Two strictly correlated electrons in a nanocrystal of 15 cubes

In continuous space, the density ρ is constant on unit cubes, listed with their lowest corners: A (1,2,0) 0.1, B (1,0,1) 0.2, C (2,0,1) 0.2, D (0,1,1) 0.2, E (1,1,1) 0.2, F (2,1,1) 0.1, G (0,2,1) 0.1, H (1,2,1) 0.1, J (2,2,1) 0.1, K (1,1,2) 0.1, L (2,1,2) 0.1, M (1,2,2) 0.1, P (2,2,2) 0.2, Q (1,1,3) 0.1, R (2,1,3) 0.1. Pairs at distance d repel with w = 1/d. V is the least mean repulsion of any plan, a joint distribution of the 2 positions with density ρ.

Bounds on V are rounded outwards (lower ones down, upper ones up). Gaps come from the printed numbers.

With ∫rρ = (3.5, 3.3, 3.8) and ∫r²ρ = 22.40, the mean d² of a pair is at most 2(22.40 − 37.58/2) = 7.22, which would need a fixed centre of mass. As w is falling and convex in d², V ≥ 0.372.

A plan on cell centres becomes a continuous one, with the same distances, when all particles slide together across their cells. This one gives V ≤ 0.441:
probability | cells | d² | repulsion, rounded
0.1 | AK | 5 | 0.447
0.1 | BJ | 5 | 0.447
0.1 | BP | 6 | 0.408
0.1 | CH | 5 | 0.447
0.1 | CM | 6 | 0.408
0.1 | DL | 5 | 0.447
0.1 | DP | 6 | 0.408
0.1 | EQ | 4 | 0.500
0.1 | ER | 5 | 0.447
0.1 | FG | 5 | 0.447

For a lower bound, take any plan and round each coordinate up or down at random, independently and without bias, to a mesh of spacing h. That adds a variance of h²/6 on average, so if w″ ≤ κ the repulsion rises by at most κh²/6 for each pair and axis, or κh²/2 in all. Lowering 1/d to (3c² − d²)/(2c³) for d < c makes κ = 2/c³. Whatever the plan, each cell's weight goes equally to its corners, giving node occupations m. So for any potential u on the nodes, the rounded plan costs at least the mesh bound, Σmu + min(repulsion − Σu), minimized over all their configurations. For h = 1 and c = 2.7, with an optimal u rounded:
y = 2, z = 0, x = 1, 2: m = 0.0125, 0.0125; u = 0.056, 0.073
y = 3, z = 0, x = 1, 2: m = 0.0125, 0.0125; u = 0.029, 0.039
y = 0, z = 1, x = 1, 2, 3: m = 0.025, 0.05, 0.025; u = 0.073, 0.088, 0.029
y = 1, z = 1, x = 0, 1, 2, 3: m = 0.025, 0.075, 0.0875, 0.0375; u = 0.067, 0.143, 0.169, 0.099
y = 2, z = 1, x = 0, 1, 2, 3: m = 0.0375, 0.0875, 0.075, 0.025; u = 0.082, 0.164, 0.186, 0.116
y = 3, z = 1, x = 0, 1, 2, 3: m = 0.0125, 0.0375, 0.0375, 0.0125; u = 0.029, 0.095, 0.11, 0.054
y = 0, z = 2, x = 1, 2, 3: m = 0.025, 0.05, 0.025; u = 0.088, 0.103, 0.049
y = 1, z = 2, x = 0, 1, 2, 3: m = 0.025, 0.0875, 0.1125, 0.05; u = 0.082, 0.175, 0.201, 0.116
y = 2, z = 2, x = 0, 1, 2, 3: m = 0.0375, 0.1, 0.125, 0.0625; u = 0.096, 0.201, 0.226, 0.131
y = 3, z = 2, x = 0, 1, 2, 3: m = 0.0125, 0.0375, 0.0625, 0.0375; u = 0.049, 0.11, 0.124, 0.075
y = 1, z = 3, x = 1, 2, 3: m = 0.025, 0.05, 0.025; u = 0.114, 0.135, 0.066
y = 2, z = 3, x = 1, 2, 3: m = 0.0375, 0.0875, 0.05; u = 0.131, 0.156, 0.086
y = 3, z = 3, x = 1, 2, 3: m = 0.0125, 0.0375, 0.025; u = 0.061, 0.081, 0.042
y = 1, z = 4, x = 1, 2, 3: m = 0.0125, 0.025, 0.0125; u = 0.012, 0.027, 0
y = 2, z = 4, x = 1, 2, 3: m = 0.0125, 0.025, 0.0125; u = 0.027, 0.044, 0.01
Rounded down, Σmu is 0.2544 and the minimum is 0.1027, with particles at (2, 1, 2) and (1, 2, 2).

Finer meshes, with upper bounds from sliding plans across cells of side h (the best of which stands for V in gap/V), give
h | nodes | c | mesh bound | κh²/2, rounded up | V ≥ | V ≤ | gap/V | time
1 | 49 | 2.7 | 0.357 | 0.051 | 0.306 | 0.441 | 34% | 0.02 s
1/2 | 233 | 2.5 | 0.383 | 0.016 | 0.367 | 0.410 | 11% | 0.09 s
1/3 | 643 | 2.5 | 0.3880 | 0.0072 | 0.3808 | 0.4027 | 5.5% | 0.5 s
1/4 | 1369 | 2.4 | 0.3918 | 0.0046 | 0.3872 | 0.4004 | 3.3% | 3 s

Averages over the finest plan (uncertified):
one electron in | its partner's position | distance
A, around (1.5, 2.5, 0.5) | (1.8, 1.4, 2.7) | 2.6
B, around (1.5, 0.5, 1.5) | (2.1, 2.6, 2.1) | 2.5
C, around (2.5, 0.5, 1.5) | (1.2, 2.4, 2.0) | 2.5
D, around (0.5, 1.5, 1.5) | (2.7, 1.8, 2.2) | 2.5
E, around (1.5, 1.5, 1.5) | (2.3, 1.9, 3.0) | 2.5
F, around (2.5, 1.5, 1.5) | (0.6, 1.8, 2.3) | 2.5
G, around (0.5, 2.5, 1.5) | (2.4, 1.0, 1.9) | 2.5
H, around (1.5, 2.5, 1.5) | (2.2, 0.5, 2.2) | 2.5
J, around (2.5, 2.5, 1.5) | (1.1, 0.9, 2.1) | 2.4
K, around (1.5, 1.5, 2.5) | (2.1, 2.1, 0.7) | 2.5
L, around (2.5, 1.5, 2.5) | (0.6, 2.0, 1.1) | 2.6
M, around (1.5, 2.5, 2.5) | (2.2, 0.5, 1.3) | 2.5
P, around (2.5, 2.5, 2.5) | (1.2, 0.9, 1.4) | 2.5
Q, around (1.5, 1.5, 3.5) | (2.0, 1.8, 1.2) | 2.5
R, around (2.5, 1.5, 3.5) | (1.4, 1.8, 1.3) | 2.6